Two-photon Rabi model: can a converged truncation be trusted?

A doublet (σz = ±1, σ₊ = σ₋† = |↑⟩⟨↓|) couples to an untruncated oscillator a. In units of a's quantum,
H = a†a + 10σz + 0.48(a² + a†²)(σ₊ + σ₋).
Among the states that H connects to |0,↓⟩ (no quanta), the lowest level seems to settle when a few are kept. Is that plateau the sector's ground energy?

Bounds are rounded outwards (lower ones down, upper ones up). Gaps and percentages come from the printed numbers, and the percentage for the plateau is rounded up.

a²σ₊ annihilates |0,↓⟩, and a†²σ₊ and a†²σ₋ alternately generate |0,↓⟩, |2,↑⟩, |4,↓⟩, |6,↑⟩, |8,↓⟩, …. In this chain d(n) = ⟨n|H|n⟩ and β(n) = ⟨n−1|H|n⟩², counting sites from 0.
|4j,↓⟩: d(2j) = 4j − 10, β(2j) = 0.2304(4j)(4j−1).
|4j+2,↑⟩: d(2j+1) = (4j+2) + 10 = 4j + 12, β(2j+1) = 0.2304(4j+2)(4j+1).
Thus d = −10, 12, −6, 16, −2, 20, 2, 24, … and β = 0, 0.4608, 2.7648, 6.912, 12.9024, 20.736, 30.4128, 41.9328, ….

Cut after sites 1, 2, 3, 4, 6 and 8, the chain gives the upper bounds −10.02092555, −10.02159921, −10.02164848, −10.02165198, −10.02165238 and −10.02165238.

Further along, a flat wave of alternating sign has about this energy:
n | (d(n) + d(n+1))/2 | β(n+1) | β(n+2) | mean d minus both √β
2 | 5 | 6.912 | 12.9024 | −1.22
4 | 9 | 20.736 | 30.4128 | −1.07
10 | 21 | 106.4448 | 127.1808 | −0.595
20 | 41 | 396.7488 | 435.9168 | 0.203
40 | 81 | 1530.3168 | 1606.3488 | 1.80
100 | 201 | 9354.7008 | 9541.3248 | 6.60
200 | 401 | 37140.9408 | 37511.8848 | 14.6
400 | 801 | 148009.4208 | 148749.0048 | 30.6

For any weight q > 0, a link can lower the energy by at most qψ(n)² + (β/q)ψ(n−1)², by a completed square. So H ≥ diag R, with R(n) = d(n) − q(n) − β(n+1)/q(n+1) and q(0) = 0. The weights q(2j) = 0.64(4j) and q(2j+1) = 0.64(4j+2) give
R(2j) = 4j − 10 − 0.64(4j) − 0.36(4j+1) = −10.36,
R(2j+1) = 4j + 12 − 0.64(4j+2) − 0.36(4j+3) = 9.64.
So the lowest energy is E ≥ R(0) = −10.36.

Now keep up to 6 sites exact. For the tail, q(2j) = 0.48(4j) and q(2j+1) = 0.5(4j+2) give
R(2j) = 4j − 10 − 0.48(4j) − 0.4608(4j+1) = 0.2368j − 10.4608,
R(2j+1) = 4j + 12 − 0.5(4j+2) − 0.48(4j+3) = 0.08j + 9.56.
Beyond site 5, R(n) ≥ R(6) = −9.7504 ≥ x = −10.02167, so there the pivots of H − x, eliminated inwards by p(n) = d(n) − x − β(n+1)/p(n+1), are at least q(n). From q(6) = 5.76, rounding down:
p(5): 30.02167 − 30.4128/5.76 → 24.74167
p(4): 8.02167 − 20.736/24.74167 → 7.18356
p(3): 26.02167 − 12.9024/7.18356 → 24.22556
p(2): 4.02167 − 6.912/24.22556 → 3.73635
p(1): 22.02167 − 2.7648/3.73635 → 21.28169
p(0): 0.02167 − 0.4608/21.28169 → 0.00001
All are positive, so E ≥ −10.02167. Each row below is a separate certificate, whose pivots keep more digits than the worked ones. With S = d(0) − E ≈ 0.0217:
last site kept | lower (pivots) | upper (chain cut there) | gap/S | time
1 | −10.23 (tail) | −10.02 | 9.7 | 3 ms
2 | −10.02258 | −10.02159 | 0.046 | 4 ms
3 | −10.0216565 | −10.0216484 | 3.7e-4 | 3 ms
4 | −10.0216564 | −10.0216519 | 2.1e-4 | 3 ms
5 | −10.021652431 | −10.021652344 | 4.0e-6 | 3 ms
(tail): set by the least R further out.

So the plateau is the lowest level, to within 0.0003% of S. The last trial state peaks on site 0, |0,↓⟩, with ⟨a†a⟩ ≈ 0.00286 and ⟨σz⟩ ≈ −0.998 (uncertified). The first bound is short by 1559% of S.